The magnetization curve of the spin-½ Heisenberg period-three chain

Each cell n ∈ ℤ has spins aₙ, bₙ and cₙ of length ½ (ħ = 1), and

H = H₀ − h Sᶻ_total, with H₀ = Σₙ [aₙ·bₙ + 0.25 bₙ·cₙ + 1.5 cₙ·aₙ₊₁].

Bound M, the ground state's Sᶻ per cell, for h ≥ 0.

Bounds on energies, M and h are rounded outwards (lower ones down, upper ones up). Widths come from the printed bounds.

Let e(h) be the ground-state energy per cell. At h = 1.8, the translates of

K = a₂·b₂ + 0.25 b₂·c₂ + 0.5 c₁·a₂ + c₂·a₃ − aᶻ₂ − 0.8 aᶻ₃ − 1.8 bᶻ₂ − 0.5 cᶻ₁ − 1.3 cᶻ₂

add up to H. The lowest sectors of K begin at −1.382 for total Sᶻ = −½ (10 states), −2.1705 for ½ (10), −2.135 for 3/2 (5) and −2.0125 for 5/2 (1). So e(1.8) ≥ −2.1705.

Below, L ≤ e comes in the same way from clusters of up to ten spins, with the best added operator that cancels between translates. These are separate certificates, which are not printed, and L(1.8) = −2.16649 improves on the bound from K. A matrix-product state with ⟨H₀⟩ ≤ ε and magnetization m (both rounded safely) gives e ≤ U = ε − hm, rounded up. Reversing all spins shows that M ≥ 0 for h > 0. A ground state at h is a trial state at h′, so (h′ − h)M ≤ U(h) − L(h′), and the best h′ on each side gives the last column. A cluster certificate proves M = 1.5 for h > 2.001.

h | ε | m | U | L | proved M
0 | −1.3369 | 0 | −1.3369 | −1.3428 | within ±0.16
0.2 | −1.28292 | 0.41882 | −1.36668 | −1.36745 | 0.11 to 0.50
0.4 | −1.26648 | 0.5 | −1.46648 | −1.46649 | 0.4951 to 0.5001
0.6 | −1.26648 | 0.5 | −1.56648 | −1.56649 | 0.49995 to 0.50001
0.8 | −1.26648 | 0.5 | −1.66648 | −1.66649 | 0.49997 to 0.50001
1 | −1.26648 | 0.5 | −1.76648 | −1.76649 | 0.49998 to 0.50002
1.2 | −1.26648 | 0.5 | −1.86648 | −1.86649 | 0.49998 to 0.50002
1.4 | −1.26648 | 0.5 | −1.96648 | −1.96649 | 0.49999 to 0.50003
1.6 | −1.26648 | 0.5 | −2.06648 | −2.06649 | 0.49999 to 0.50005
1.8 | −1.26648 | 0.5 | −2.16648 | −2.16649 | 0.49 to 0.74
2 | 0.68751 | 1.5 | −2.31249 | −2.31251 | 0.73 to 1.5
2.2 | 0.6875 | 1.5 | −2.6125 | −2.6125 | 1.5

The trial energy −1.26648 − 0.5h exceeds L(0.4) by at most 0.00001 and L(1.8) by at most 0.00001, so 0.5 − 0.00001/(h − 0.4) ≤ M ≤ 0.5 + 0.00001/(1.8 − h) in between. For 0.75 ≤ h ≤ 1.45, this keeps M within 0.49997 to 0.50003, where 1/2 is 1/3 of saturation. The trial state at h = 0.4 has, averaged over n, ⟨aᶻₙ⟩ = −0.121, ⟨bᶻₙ⟩ = 0.418, ⟨cᶻₙ⟩ = 0.203, ⟨aₙ·bₙ⟩ = −0.324, ⟨bₙ·cₙ⟩ = 0.062 and ⟨cₙ·aₙ₊₁⟩ = −0.639.

At h = 1.2, the rows 0.4 and 1.8 give (−1.46649 + 1.86648)/0.8 ≤ M ≤ (−1.86648 + 2.16649)/0.6. That interval depends on the cluster (a run of sites in the order a₁, b₁, c₁, a₂, …) as follows.

best of up to three clusters of each length, by the sum of both L | L(0.4) | L(1.8) | M(1.2) | width, as a part of saturation | time
c₁…c₂ | −1.481 | −2.1742 | 0.481 to 0.513 | 2.1% | 0.05 s
a₁…b₂ | −1.4686 | −2.168 | 0.4973 to 0.5026 | 0.35% | 0.1 s
b₁…a₃ | −1.46725 | −2.16725 | 0.4990 to 0.5013 | 0.15% | 0.1 s
b₁…b₃ | −1.46661 | −2.16654 | 0.49983 to 0.50010 | 0.018% | 0.3 s
a₁…b₃ | −1.46651 | −2.16651 | 0.49996 to 0.50005 | 0.0060% | 0.3 s
a₁…c₃ | −1.46651 | −2.16651 | 0.49996 to 0.50005 | 0.0060% | 0.9 s
first table (up to 10 spins) | −1.46649 | −2.16649 | 0.49998 to 0.50002 | 0.0027% | 9 s

The rounded table can't prove an exactly flat plateau, but it limits how wide one can be. A state of magnetization M has ⟨H₀⟩ ≥ L + hM for every row of the first table. To be a ground state it must lie at or below every trial energy, which is possible only between the fields listed here for chosen values of M, and in any case not beyond the saturation bound 2.001.

M | ⟨H₀⟩ ≥ | lowest h | highest h
0 | −1.3428 | 0 | (−1.28292 + 1.3428)/0.41882 ≤ 0.15
1/2 | −1.26649 | (−1.26649 + 1.28292)/(0.5 − 0.41882) ≥ 0.20 | (0.6875 + 1.26649)/(1.5 − 0.5) ≤ 1.96
1 | −0.31251 | (−0.31251 + 1.26648)/(1 − 0.5) ≥ 1.90 | (0.6875 + 0.31251)/(1.5 − 1) ≤ 2.01